One electron on the bare nuclei of C₄H₄O (SMILES C=C=CC=O)

The 9 nuclei of C₄H₄O are fixed by this idealized Z-matrix, in bohr and degrees:
C1
C2 C1 2.45
C3 C2 2.45 C1 180
C4 C3 2.8 C2 121
O5 C4 2.3 C3 122 C2 180
H6 C1 2.05 C2 121 C4 −90
H7 C1 2.05 C2 121 H6 180
H8 C3 2.05 C2 122 C4 180
H9 C4 2.1 C3 116 C2 0
One nonrelativistic electron in ℝ³ has H = −½Δ − Σ Zᵢ/rᵢ in atomic units. We enclose the deepest levels of this ion, C₄H₄O³⁵⁺.

Bounds are rounded outwards (lower ones down, upper ones up). Percentages come from the printed numbers.

Near a nucleus Z, the other 8 attract by Φ + U₁ + U₂ + …, where the multipole Uₗ has the angular mean square (Mₗrˡ)²/(2l+1), so M₁ is the field. Its 1s level should be near e = −Z²/2 − Φ. Distances are shown rounded, but all sums use them unrounded.
C1: Φ = 6/2.45 + 6/4.9 + 6/6.78 + 8/8.98 + 2×1/2.05 + 1/6.23 + 1/6.66 ≈ 6.735, so e ≈ −24.735. The fields, 1.0 from C2, 0.25 from C3, 0.24 from H6, 0.24 from H7 and 4 more, combine to M₁ = 1.27; M₂ = 0.488 and M₃ = 0.244.
C2: Φ = 2×6/2.45 + 6/4.57 + 8/6.66 + 2×1/3.92 + 1/3.94 + 1/4.99 ≈ 8.376, so e ≈ −26.376. The fields, 1.0 from C1, 1.0 from C3, 0.29 from C4, 0.18 from O5 and 4 more, combine to M₁ = 0.437; M₂ = 0.911 and M₃ = 0.018.
C3: Φ = 6/4.9 + 6/2.45 + 6/2.8 + 8/4.47 + 2×1/6.21 + 1/2.05 + 1/4.17 ≈ 8.657, so e ≈ −26.657. The fields, 1.0 from C2, 0.77 from C4, 0.40 from O5, 0.25 from C1 and 4 more, combine to M₁ = 0.852; M₂ = 0.582 and M₃ = 0.272.
C4: Φ = 6/6.78 + 6/4.57 + 6/2.8 + 8/2.3 + 2×1/7.97 + 1/4.15 + 1/2.1 ≈ 8.786, so e ≈ −26.786. The fields, 1.5 from O5, 0.77 from C3, 0.29 from C2, 0.23 from H9 and 4 more, combine to M₁ = 0.921; M₂ = 0.753 and M₃ = 0.364.
O5: Φ = 6/8.98 + 6/6.66 + 6/4.47 + 6/2.3 + 2×1/10.2 + 1/4.95 + 1/3.85 ≈ 6.180, so e ≈ −38.180. The fields, 1.1 from C4, 0.30 from C3, 0.14 from C2, 0.074 from C1 and 4 more, combine to M₁ = 1.70; M₂ = 0.573 and M₃ = 0.223.

Cutting space into disjoint balls and their exterior, with Neumann conditions, lowers every level. For a nucleus alone in a ball of radius d, the slopes of hydrogen's regular s and p solutions at Zd give floors, in units of Z²: O (d = 1.1) has its first two levels above −0.501×64 and −0.151×64; C (d = 0.9) has its first two levels above −0.504×36 and −0.183×36; H (d = 0.6) has no level under −2.557. In C4's ball the others attract by at most Σ Z/(distance − 0.9) ≈ 6/5.88 + 6/3.67 + 6/1.9 + 8/1.4 + 2×1/7.07 + 1/3.25 + 1/1.2, which rounds up to 13.0. The exterior's potential is harmonic, so it is lowest on some ball's surface. For each ball, here are that attraction, the floors under its first two levels, and the floor under the potential on its surface.
ball | others | first | second | surface
C1 | 9.5 | −27.7 | −16.1 | −16.2
C2 | 12.1 | −30.3 | −18.7 | −18.8
C3 | 12.4 | −30.6 | −19.0 | −19.1
C4 | 13.0 | −31.2 | −19.6 | −19.7
O5 | 9.5 | −41.6 | −19.2 | −16.8
H8 (the worst H) | 11.1 | −13.7 | – | −12.8
So at most 5 levels lie under ρ = −19.7, set by C4's surface, and the ground energy is at least −41.6, against −648 for the united atom.

With that count, Temple's lower bound lies about σ²/(−19.7 − e) under the energy of a trial function with variance σ². A plain 1s has σ² ≈ M₁²/Z² + 9M₂²/2Z⁴ + 45M₃²/Z⁶. The factor 1 + Σ Uₗ(1/(lZ²) + r/((l+1)Z)), over l ≤ L, cancels those multipoles and gains about 9M₁²/4Z⁴ + 15M₂²/2Z⁶ + 525M₃²/8Z⁸.
C1: σ² ≈ 1.27²/36 + 0.488²/288 + 0.244²/1037 ≈ 0.046, and with every remainder bounded it is at most 0.046, costing 0.046/5.04 = 0.0091. Polarizing gains 0.0028 + 3.8×10⁻⁵ + 2.3×10⁻⁶, and leaves σ² ≤ 0.0014, 0.00019, 0.00011 for L = 1, 2, 3.
C2: σ² ≈ 0.437²/36 + 0.911²/288 + 0.018²/1037 ≈ 0.0082, and with every remainder bounded it is at most 0.0084, costing 0.0084/6.68 = 0.0013. Polarizing gains 0.00033 + 0.00013 + 1.3×10⁻⁸, and leaves σ² ≤ 0.0031, 2.9×10⁻⁵, 2.8×10⁻⁵ for L = 1, 2, 3.
C3: σ² ≈ 0.852²/36 + 0.582²/288 + 0.272²/1037 ≈ 0.021, and with every remainder bounded it is at most 0.022, costing 0.022/6.96 = 0.0032. Polarizing gains 0.0013 + 5.4×10⁻⁵ + 2.9×10⁻⁶, and leaves σ² ≤ 0.0014, 0.00013, 2.7×10⁻⁵ for L = 1, 2, 3.
C4: σ² ≈ 0.921²/36 + 0.753²/288 + 0.364²/1037 ≈ 0.026, and with every remainder bounded it is at most 0.027, costing 0.027/7.09 = 0.0038. Polarizing gains 0.0015 + 9.1×10⁻⁵ + 5.2×10⁻⁶, and leaves σ² ≤ 0.0024, 0.00024, 5.9×10⁻⁵ for L = 1, 2, 3.
O5: σ² ≈ 1.70²/64 + 0.573²/910 + 0.223²/5825 ≈ 0.046, and with every remainder bounded it is at most 0.046, costing 0.046/18.5 = 0.0025. Polarizing gains 0.0016 + 9.4×10⁻⁶ + 1.9×10⁻⁷, and leaves σ² ≤ 0.00051, 3.4×10⁻⁵, 2.2×10⁻⁵ for L = 1, 2, 3.

Lehmann's method treats the 5 functions together: if (H−λ)(H−ρ) is negative on the span of m of them, m levels lie between λ and ρ. Terms between sites are bounded by Cauchy–Schwarz. This and Ritz's upper bounds take 0.5 s of interval arithmetic. The table has each level's enclosure without polarization, its widths before rounding as L grows, and the best enclosure.
level | near | L=0 | widths at L=1, 2, 3 | best | width/Φ
1 | O5 | [−38.1828, −38.1802] | 3×10⁻⁵, 2×10⁻⁶, 1×10⁻⁶ | [−38.181900, −38.181898] | 3×10⁻⁵%
2 | C4 | [−26.7896, −26.7858] | 0.0003, 4×10⁻⁵, 1×10⁻⁵ | [−26.78745, −26.78742] | 0.0003%
3 | C3 | [−26.6599, −26.6567] | 0.0002, 3×10⁻⁵, 1×10⁻⁵ | [−26.65809, −26.65807] | 0.0002%
4 | C2 | [−26.3778, −26.3764] | 0.0005, 1×10⁻⁵, 1×10⁻⁵ | [−26.37695, −26.37693] | 0.0002%
5 | C1 | [−24.7446, −24.7353] | 0.0003, 4×10⁻⁵, 2×10⁻⁵ | [−24.73827, −24.73824] | 0.0004%

The C levels spread over at least 2.04, from C4 up to C1. To more digits C1's e is in [−24.7353958, −24.7353957], so level 5 lies between 0.00284 and 0.00288 below it. The balls' −41.6 was 9.0% too low.